From DQ towards DQG, one inequality at a time: the vinylperoxy radical (H₂CCHOO) with C1–H1 at 1.6 Å, (7e, 7o)

The model geometry is planar Cs, with these bond lengths in Å: O1–O2 1.30; C1–O2 1.38; C1–C2 1.33; C1–H1 1.09; C2–H2 1.09; C2–H3 1.09. Angles: O2–C1–C2 125°, O1–O2–C1 116°, H1–C1–C2 126°, H2–C2–C1 121°, H3–C2–C1 120°. Dihedrals: O1–O2–C1–C2 0°, O2–C1–C2–H2 0°. From there C1–H1 is set to 1.6 Å, the pieces moving rigidly. H is the Coulomb Hamiltonian of 7 electrons in the 7 natural orbitals of a ²A″ CASSCF/cc-pVDZ solution, with 12 inner orbitals (11 a′, 1 a″) kept full. This finite model is defined by its integrals in double precision, and its lower bounds say nothing about the continuum.

Orbitals (Cs labels; main atomic weights):
1 (a′): σ(O1–O2); O2 2p 48%, O1 2p 47%
2 (a′): σ(C1–H1); H1 1s 46%, C1 2p 37%
3 (a″): π(C1–C2); C2 2p 51%, C1 2p 46%
4 (a″): π*(O1–O2); O1 2p 87%, O2 2p 11%
5 (a″): π*(C1–C2); C1 2p 50%, C2 2p 46%
6 (a′): σ*(C1–H1); H1 1s 52%, C1 2p 28%
7 (a′): σ*(O1–O2); O1 2p 41%, O2 2p 37%

The determinant Φ with occupations |2221000⟩ and unpaired spins up lies at −226.9685 hartree. E is H's lowest doublet eigenvalue, in millihartree (mEh) from there, and −E will be called the correlation energy. Starting from the DQ lower bound, how much does each short violated inequality of type G buy?

Energy bounds are rounded outwards (lower ones down, upper ones up). The gaps and percentages that follow come from the printed numbers.

⟨H⟩ is linear in the one- and two-electron density matrices (the moments), so its minimum under conditions that every state obeys is a lower bound, here certified in interval arithmetic. The minimizing moments are called the optimum. With annihilators a, occupations n = a†a and their total N, ⟨B†B⟩ ≥ 0 for any linear combination B of monomials aa (D), a†a† (Q) or a†a (G). With S_z = S = 1/2, the sum rules are ⟨X(N↑ − 4)⟩ = ⟨X(N↓ − 3)⟩ = ⟨XS₊⟩ = 0 for X = 1 or a†a.

Full CI (392 ²A″ functions) gives a state Ψ with the leading weights |2221000⟩ 0.898, |2021020⟩ 0.035, |2201200⟩ 0.035, |0221002⟩ 0.014, |2111110⟩ 0.0055, |2001220⟩ 0.0016 and occupations 1.963, 1.916, 1.914, 1.001, 0.085, 0.084, 0.037. Ψ proves E ≤ −103.12 and is numerically exact, so a lower bound's gap to that is its own slack. DQ gives E ≥ −824.3, a gap of 699% of the correlation energy, and DQG gives E ≥ −108.55 (5.3%, in 1.2 s). Each step below finds a few monomials that expose a violation in the last optimum, imposes the condition on all their combinations (a small block of its matrix), and minimizes again. Progress is given as a share of the way from DQ to DQG. Moments are uncertified, and those of the DQ optimum include the occupations 1.006, 1.225, 1.125, 1.001, 0.874, 0.774, 0.995.

Step 1. The optimum violates G on orbitals 1 [σ(O1–O2)], 3 [π(C1–C2)], 4 [π*(O1–O2)] and 6 [σ*(C1–H1)]. Take B₁ = a†₃↓a₄↓ and B₂ = a†₆↑a₁↑.
rounded mean of | Ψ | DQ
B₁†B₁ = (1−n₃↓)n₄↓ = n₄↓ − n₃↓n₄↓ | 0.003 | 0.020
B₂†B₂ = n₁↑(1−n₆↑) = n₁↑ − n₁↑n₆↑ | 0.941 | −0.093
B₁†B₂ = a†₄↓a₃↓a†₆↑a₁↑ = −a†₄↓a†₆↑a₃↓a₁↑ | 0.005 | −0.620
The last column's −0.093 for B₂ is already impossible, and the cross term makes it worse. For B = B₁ + B₂, ⟨B†B⟩ = 0.020 − 0.093 − 2×0.620 = −1.313, against 0.954 in Ψ. Then E ≥ −824.0, up by 0.3, and 0.04% of the way.

Step 2. The optimum violates G on orbitals 1 [σ(O1–O2)] and 5 [π*(C1–C2)]. For B = a†₅↑a₁↓, B†B = n₁↓(1−n₅↑) = n₁↓ − n₁↓n₅↑ has the mean 0.939 in Ψ, but −0.543 in that optimum. Then E ≥ −823.8, up by 0.2, and 0.1% of the way.

Step 3. The optimum violates G on orbitals 2 [σ(C1–H1)], 4 [π*(O1–O2)], 5 [π*(C1–C2)] and 7 [σ*(O1–O2)]. Take B₁ = a†₄↑a₅↑ and B₂ = a†₇↓a₂↓.
rounded mean of | Ψ | after step 2
B₁†B₁ = (1−n₄↑)n₅↑ = n₅↑ − n₄↑n₅↑ | 0.002 | −0.104
B₂†B₂ = n₂↓(1−n₇↓) = n₂↓ − n₂↓n₇↓ | 0.941 | −0.163
B₁†B₂ = a†₅↑a₄↑a†₇↓a₂↓ = −a†₅↑a†₇↓a₄↑a₂↓ | −0.002 | −0.423
The last column's −0.163 for B₂ is already impossible, and the cross term makes it worse. For B = B₁ + B₂, ⟨B†B⟩ = −0.104 − 0.163 − 2×0.423 = −1.113, against 0.939 in Ψ. Then E ≥ −823.1, up by 0.7, and 0.2% of the way.

Step 4. The optimum violates G on orbitals 1 [σ(O1–O2)], 3 [π(C1–C2)], 5 [π*(C1–C2)] and 7 [σ*(O1–O2)]. Take B₁ = a†₇↑a₅↓ and B₂ = a†₁↑a₃↓.
rounded mean of | Ψ | after step 3
B₁†B₁ = n₅↓(1−n₇↑) = n₅↓ − n₅↓n₇↑ | 0.040 | −0.036
B₂†B₂ = (1−n₁↑)n₃↓ = n₃↓ − n₁↑n₃↓ | 0.017 | −0.112
B₁†B₂ = a†₅↓a₇↑a†₁↑a₃↓ = a†₁↑a†₅↓a₇↑a₃↓ | −0.003 | 0.366
The last column's −0.112 for B₂ is already impossible, and the cross term makes it worse. For B = B₁ − B₂, ⟨B†B⟩ = −0.036 − 0.112 − 2×0.366 = −0.880, against 0.063 in Ψ. Then E ≥ −819.8, up by 3.3, and 0.6% of the way.

Step 5. The optimum violates G on orbitals 3 [π(C1–C2)], 4 [π*(O1–O2)] and 5 [π*(C1–C2)]. Take B₁ = a†₅↓a₄↑ and B₂ = a†₃↓a₄↑.
rounded mean of | Ψ | after step 4
B₁†B₁ = n₄↑(1−n₅↓) = n₄↑ − n₄↑n₅↓ | 0.957 | −0.158
B₂†B₂ = (1−n₃↓)n₄↑ = n₄↑ − n₃↓n₄↑ | 0.042 | −0.193
B₁†B₂ = −n₄↑a†₃↓a₅↓ | −0.017 | −0.679
The last column's −0.193 for B₂ is already impossible, and the cross term makes it worse. For B = B₁ + B₂, ⟨B†B⟩ = −0.158 − 0.193 − 2×0.679 = −1.709, against 0.965 in Ψ. Then E ≥ −803.7, up by 16.1, and 2.9% of the way.

Step 6. The optimum violates G on orbitals 3 [π(C1–C2)], 4 [π*(O1–O2)] and 5 [π*(C1–C2)]. Take B₁ = a†₄↓a₃↑ and B₂ = a†₄↓a₅↑.
rounded mean of | Ψ | after step 5
B₁†B₁ = n₃↑(1−n₄↓) = n₃↑ − n₃↑n₄↓ | 0.956 | 0.162
B₂†B₂ = (1−n₄↓)n₅↑ = n₅↑ − n₄↓n₅↑ | 0.041 | −0.144
B₁†B₂ = (1 − n₄↓)a†₃↑a₅↑ | −0.017 | −0.470
The last column's −0.144 for B₂ is already impossible, and the cross term makes it worse. For B = B₁ + B₂, ⟨B†B⟩ = 0.162 − 0.144 − 2×0.470 = −0.922, against 0.963 in Ψ. Then E ≥ −803.3, up by 0.4, and 2.9% of the way.

Step 7. The optimum violates G on orbitals 1 [σ(O1–O2)], 3 [π(C1–C2)], 5 [π*(C1–C2)] and 7 [σ*(O1–O2)]. Take B₁ = a†₅↑a₁↓ and B₂ = a†₃↑a₇↓.
rounded mean of | Ψ | after step 6
B₁†B₁ = n₁↓(1−n₅↑) = n₁↓ − n₁↓n₅↑ | 0.939 | 0.000
B₂†B₂ = (1−n₃↑)n₇↓ = n₇↓ − n₃↑n₇↓ | 0.001 | −0.040
B₁†B₂ = a†₁↓a₅↑a†₃↑a₇↓ = a†₁↓a†₃↑a₇↓a₅↑ | 0.010 | 0.489
The last column's −0.040 for B₂ is already impossible, and the cross term makes it worse. For B = B₁ − B₂, ⟨B†B⟩ = 0.000 − 0.040 − 2×0.489 = −1.018, against 0.920 in Ψ. Then E ≥ −783.4, up by 19.9, and 5.7% of the way.

Step 8. The optimum violates G on orbitals 1 [σ(O1–O2)], 3 [π(C1–C2)], 5 [π*(C1–C2)] and 7 [σ*(O1–O2)]. Take B₁ = a†₇↑a₃↓ and B₂ = a†₁↑a₅↓.
rounded mean of | Ψ | after step 7
B₁†B₁ = n₃↓(1−n₇↑) = n₃↓ − n₃↓n₇↑ | 0.938 | −0.058
B₂†B₂ = (1−n₁↑)n₅↓ = n₅↓ − n₁↑n₅↓ | 0.001 | −0.090
B₁†B₂ = a†₃↓a₇↑a†₁↑a₅↓ = a†₁↑a†₃↓a₇↑a₅↓ | 0.009 | 0.357
The last column's −0.090 for B₂ is already impossible, and the cross term makes it worse. For B = B₁ − B₂, ⟨B†B⟩ = −0.058 − 0.090 − 2×0.357 = −0.862, against 0.921 in Ψ. Then E ≥ −768.1, up by 15.3, and 7.9% of the way.

Step 9. The optimum violates G on orbitals 1 [σ(O1–O2)] and 6 [σ*(C1–H1)]. For B = a†₁↑a₆↓, B†B = (1−n₁↑)n₆↓ = n₆↓ − n₁↑n₆↓ has the mean 0.001 in Ψ, but −0.422 in that optimum. Then E ≥ −768.0, up by 0.1, and 7.9% of the way.

Step 10. The optimum violates G on orbitals 1 [σ(O1–O2)], 2 [σ(C1–H1)], 6 [σ*(C1–H1)] and 7 [σ*(O1–O2)]. Take B₁ = a†₇↑a₂↓ and B₂ = a†₁↑a₆↓.
rounded mean of | Ψ | after step 9
B₁†B₁ = n₂↓(1−n₇↑) = n₂↓ − n₂↓n₇↑ | 0.940 | 0.041
B₂†B₂ = (1−n₁↑)n₆↓ = n₆↓ − n₁↑n₆↓ | 0.001 | 0.000
B₁†B₂ = a†₂↓a₇↑a†₁↑a₆↓ = a†₁↑a†₂↓a₇↑a₆↓ | 0.002 | −0.537
In the last column B₂ has a mean square of about zero, which by Cauchy–Schwarz leaves no room for such a cross term. For B = B₁ + B₂, ⟨B†B⟩ = 0.041 + 0.000 − 2×0.537 = −1.033, against 0.945 in Ψ. Then E ≥ −763.3, up by 4.7, and 8.5% of the way.

Some later steps, taken in the same way:
step | type | the block's lowest eigenvalue | E ≥ | of the way | gap over −E
15 | G | −0.45 | −734.8 | 13% | 613%
20 | G | −0.29 | −722.6 | 14% | 601%
30 | G | −0.28 | −713.3 | 16% | 592%
40 | G | −0.13 | −709.3 | 16% | 588%

At step 10, withdrawing the block of step 1, 2, 3, 4, 5, 6, 7, 8, 9 or 10 would cost 0.6, under 0.1, 1.0, 17.8, 23.1, 16.9, 19.7, 19.3, under 0.1 or 4.7 mEh. After step 40, the whole matrix still has an eigenvalue of −1.8 in G.